Ground-state bootstrap of two capacitively coupled Josephson junctions

Superconducting islands 1 and 2 and the ground, 0, are joined by the junctions 1–2 and 2–0 (area 0.5). A junction of the default area, 1, has capacitance C and Josephson energy 6, in units of e²/2C. A further capacitance 0.5C joins each of 1–0 and 2–0. H = 4nᵀc⁻¹n + V, where c is the capacitance matrix in units of C, nⱼ = −i ∂/∂φⱼ counts Cooper pairs, with no cut-off, and
  V = −3 cos φ₂ − 6 cos(φ₁ − φ₂).
Bound the ground energy E₀ on both sides.

Bounds, including derived ones, are rounded outwards (lower ones down, upper ones up). Gaps and growth factors come from the printed numbers.

Here c = [1.5, −1; −1, 2], so the charging energy is 4n₁² + 4n₁n₂ + 3n₂². The ground state is invariant under (φ₁, φ₂) → (−φ₁, −φ₂). For an angle θ, write i[H, θ] = 2κm with [θ, m] = i, and V′ = i[m, V]. The stationarity of m sin tθ is the recursion 2κt⟨m cos tθ m⟩ = ⟨V′ sin tθ⟩ − ½κt³⟨cos tθ⟩. For instance, at t = 1:
  θ = φ₁ − φ₂: κ = 3, m = (2n₁ − n₂)/3, V′ = −sin φ₂ + 6 sin(φ₁ − φ₂)
    ⟨m cos θ m⟩ = (6 + ⟨cos φ₁⟩ − 3⟨cos(φ₁ − φ₂)⟩ − ⟨cos(φ₁ − 2φ₂)⟩ − 6⟨cos(2φ₁ − 2φ₂)⟩)/12
  θ = φ₂: κ = 3, m = (2n₁ + 3n₂)/3, V′ = 3 sin φ₂ − 2 sin(φ₁ − φ₂)
    ⟨m cos θ m⟩ = (3 + 2⟨cos φ₁⟩ − 3⟨cos φ₂⟩ − 3⟨cos 2φ₂⟩ − 2⟨cos(φ₁ − 2φ₂)⟩)/12

For a real periodic F, H is the local energy ε = (H exp F)/exp F plus a positive form in the operators ∂ⱼ − ∂ⱼF. Take
  F = 0.5 cos φ₂ + 0.8 cos(φ₁ − φ₂)
  ∂₁F = −0.8 sin(φ₁ − φ₂)
  ∂₂F = −0.5 sin φ₂ + 0.8 sin(φ₁ − φ₂)
  ε = −1.335 − 0.4 cos φ₁ − 1.5 cos φ₂ − 3.6 cos(φ₁ − φ₂) + 0.375 cos 2φ₂ + 0.4 cos(φ₁ − 2φ₂) + 0.96 cos(2φ₁ − 2φ₂)
A sum of squares proves ε ≥ −5.36, so E₀ ≥ −5.36. With more harmonics,
  F = 0.1 cos φ₁ + 0.66 cos φ₂ + 1.06 cos(φ₁ − φ₂) − 0.03 cos 2φ₂ − 0.02 cos(φ₁ − 2φ₂) − 0.05 cos(2φ₁ − 2φ₂)
  ε = −2.3808 − 0.3124 cos φ₁ − 1.0284 cos φ₂ + 0.014 cos 2φ₁ + 0.1956 cos(φ₁ + φ₂) − 2.5812 cos(φ₁ − φ₂) + 0.2934 cos 2φ₂ + 0.278 cos(2φ₁ − φ₂) − 0.012 cos(φ₁ + 2φ₂) + 0.5716 cos(φ₁ − 2φ₂) − 0.1188 cos 3φ₂ + 1.0854 cos(2φ₁ − 2φ₂) − 0.1164 cos(φ₁ − 3φ₂) + 0.0054 cos 4φ₂ − 0.02 cos(3φ₁ − 2φ₂) − 0.1508 cos(2φ₁ − 3φ₂) + 0.0048 cos(φ₁ − 4φ₂) − 0.318 cos(3φ₁ − 3φ₂) + 0.0076 cos(2φ₁ − 4φ₂) + 0.008 cos(3φ₁ − 4φ₂) + 0.015 cos(4φ₁ − 4φ₂)
Now ε ≥ −4.66, so E₀ ≥ −4.66.

At level L, an operator O combines products of up to L of V's exponentials, and of up to L − 1 with one nⱼ. Every state has ⟨O†O⟩ ≥ 0, and the ground state is stationary and has ⟨O†[H, O]⟩ ≥ 0 too. The least and greatest ⟨H⟩ that they allow bound E₀, by exactly checked semidefinite duals. The gap is from the lower bound to the best trial energy, relative to the energy gained from V, −E₀ ≈ 4.39.

L | operators | lower, from ⟨O†O⟩ alone | lower | upper | gap | seconds
1 | 7 | −4.98 | −4.83 | none | 0.10 | 0.06
2 | 23 | −4.453 | −4.402 | −3.22 | 0.0025 | 0.1
3 | 51 | −4.404 | −4.39127 | −4.13 | 3.0×10⁻⁵ | 0.9
4 | 91 | −4.3939 | −4.3911418 | −4.23 | 5.2×10⁻⁷ | 7

Trial states give E₀ ≤ −2.79 (a product state) and E₀ ≤ −4.3911395 (all |nⱼ| ≤ 15). The bootstrap's upper bound can't pass about −4.310, the ground energy with n shifted by (0.5, 0), whose commutators are the same. With constraints left out at level 2:

restriction | lower | distance from the best trial energy grows by
no exponential multiplies an nⱼ | −4.51 | ×11
only multiples of one term's angle | −4.405 | ×1.3
⟨O†[H, O]⟩ ≥ 0 only at level 1, stationarity kept | −4.451 | ×5.5
no product of two exponentials | −4.480 | ×8.2
no new operator uses φ₂ | −4.58 | ×17

The constraints bound other means too. The last two columns are uncertified.

mean of | certified at level 2, with ⟨H⟩ ≤ the trial energy | an optimum of ⟨O†O⟩ ≥ 0 at level 1 | product state
cos(φ₁ − φ₂) | [0.741, 0.755] | 0.75 | 0.49
cos φ₂ | [0.606, 0.655] | 0.66 | 0.76
n₁² | [0.422, 0.453] | 0.34 | 0.27
n₁n₂ | [−0.401, −0.373] | −0.30 | 0 within 10⁻⁴
n₂² | [0.578, 0.622] | 0.45 | 0.46

O = −sin φ₂ − 0.4 sin(φ₁ − φ₂) has zero mean, ⟨O[H, O]⟩ ≤ 1.735 and ⟨O²⟩ ≥ 0.413, so E₁ − E₀ ≤ 4.201 (diagonalization gives 3.474). Second-order perturbation theory gives −7.50, which is provably too low. The harmonic approximation min V + ½Σω, with min V ≈ −9 and ω ≈ 3.83, 6.27, gives −3.95, which is provably too high.